Building the Kantorovich potential of four electrons on 10 sites of a square lattice

A finite lattice model has four electrons, at most two per site. The sites are A (0,0), B (1,0), C (2,0), D (1,1), E (3,1), F (2,2), G (4,2), H (2,3), J (3,3), K (4,3):

  A B C
    D   E
      F   G
      H J K

The gate-screened pair energy 120(1/r − 1/√(r² + 16)) is rounded to w = 91, 57, 33, 27, 18, 16, 14, 11, 8, 7, 5 at squared distances r² = 1, 2, 4, 5, 8, 9, 10, 13, 18, 20, 25. A pair on one site has w = 180. The mean occupations are ρ = A 0.2, B 0.35, C 0.45, D 0.45, E 0.55, F 0.6, G 0.35, H 0.4, J 0.4, K 0.25. A plan is a mixture of configurations (lists of occupied sites) with these means, and V is the least mean repulsion of any plan. No quantum state with these occupations has less.

The pair energies are
    A   B   C   D   E   F   G   H   J   K
A 180  91  33  57  14  18   7  11   8   5
B     180  91  91  27  27  11  14  11   8
C         180  57  57  33  18  16  14  11
D             180  33  57  14  27  18  11
E                 180  57  57  27  33  27
F                     180  33  91  57  27
G                         180  27  57  91
H                             180  91  33
J                                 180  91
K                                     180

Given any potential u on the sites, call a configuration's repulsion minus its sum of u its net energy. If c is the lowest of the 615 net energies, averaging gives V ≥ c + Σ u_i ρ_i. Start from the Hartree potential Σ_j w_ij ρ_j, rounded: u = A 138, B 210, C 217, D 228, E 237, F 270, G 190, H 222, J 223, K 171. The lowest is BEFJ, with c = 212 − 210 − 237 − 270 − 223 = −728, so V ≥ −728 + 880.95 = 152.95.

If every lowest configuration has at most k electrons in a set S, but ρ(S) > k, raising u on S by δ gains δ(ρ(S) − k), until a fuller configuration ties. Each step scans many sets for an S with a large gain. It lists the configurations that are lowest, then one that ties with them soonest and its present net energy.
1. S = ACDGK has ρ = 1.7 but gets none from BEFJ. CDGH has 3 there, at 159 − 217 − 228 − 190 − 222 = −698, so δ = 30/3 = 10. Now u = (148, 210, 227, 238, 237, 270, 200, 222, 223, 181), c = −728, V ≥ 169.95.
2. S = A has ρ = 0.2 but gets none from BEFJ, CDGH. ACFJ has 1 there, at 163 − 148 − 227 − 270 − 223 = −705, so δ = 23. Now u = (171, 210, 227, 238, 237, 270, 200, 222, 223, 181), c = −728, V ≥ 174.55.
3. S = ADE has ρ = 1.2 but gets 1 from ACFJ, BEFJ, CDGH. DEHK has 2 there, at 158 − 238 − 237 − 222 − 181 = −720, so δ = 8. Now u = (179, 210, 227, 246, 245, 270, 200, 222, 223, 181), c = −736, V ≥ 176.15.
4. S = FGK has ρ = 1.2 but gets 1 from ACFJ, BEFJ, CDGH, DEHK. ACFG has 2 there, at 142 − 179 − 227 − 270 − 200 = −734, so δ = 2. Now u = (179, 210, 227, 246, 245, 272, 202, 222, 223, 183), c = −738, V ≥ 176.55.
5. S = DF has ρ = 1.05 but gets 1 from ACFG, ACFJ, BEFJ, CDGH, DEHK. CDFG has 2 there, at 212 − 227 − 246 − 272 − 202 = −735, so δ = 3. Now u = (179, 210, 227, 249, 245, 275, 202, 222, 223, 183), c = −741, V ≥ 176.7.
6. S = BCK has ρ = 1.05 but gets 1 from ACFG, ACFJ, BEFJ, CDFG, CDGH, DEHK. BEFK has 2 there, at 173 − 210 − 245 − 275 − 183 = −740, so δ = 1. Now u = (179, 211, 228, 249, 245, 275, 202, 222, 223, 184), c = −742, V ≥ 176.75.

The lowest configurations can now be mixed into ρ, and such a plan attains the bound:
probability | configuration | repulsion | sum of u
0.3 | BEFJ | 27 + 27 + 11 + 57 + 33 + 57 = 212 | 954
0.2 | CDGH | 57 + 18 + 16 + 14 + 27 + 27 = 159 | 901
0.2 | DEHK | 33 + 27 + 11 + 27 + 27 + 33 = 158 | 900
0.1 | ACFG | 33 + 18 + 7 + 33 + 18 + 33 = 142 | 884
0.1 | ACFJ | 33 + 18 + 8 + 33 + 14 + 57 = 163 | 905
0.05 | BEFK | 27 + 27 + 8 + 57 + 27 + 27 = 173 | 915
0.05 | CDFG | 57 + 33 + 18 + 57 + 14 + 33 = 212 | 954
Hence V = 0.3·212 + 0.2·159 + 0.2·158 + 0.1·142 + 0.1·163 + 0.05·173 + 0.05·212 = 176.75, which is 263.92 below the mean field, ½Σ_ij w_ij ρ_i ρ_j = 440.67. Relative to that 263.92, the gap was 9.0% initially, 2.6% after step 1, 0.23% after step 3 and 0.019% after step 5.

A state with this density exceeds V by its mean net energy above c. The next configurations are DEFK (1 above), CDFK (2 above), ACFK (3 above), CDFJ (3 above), DEFJ (5 above) and AEFJ (7 above), which ties with one other. So any state with this density, quantum or classical, whose repulsion is at most 176.85 has at least 90% of its probability on the seven lowest ones.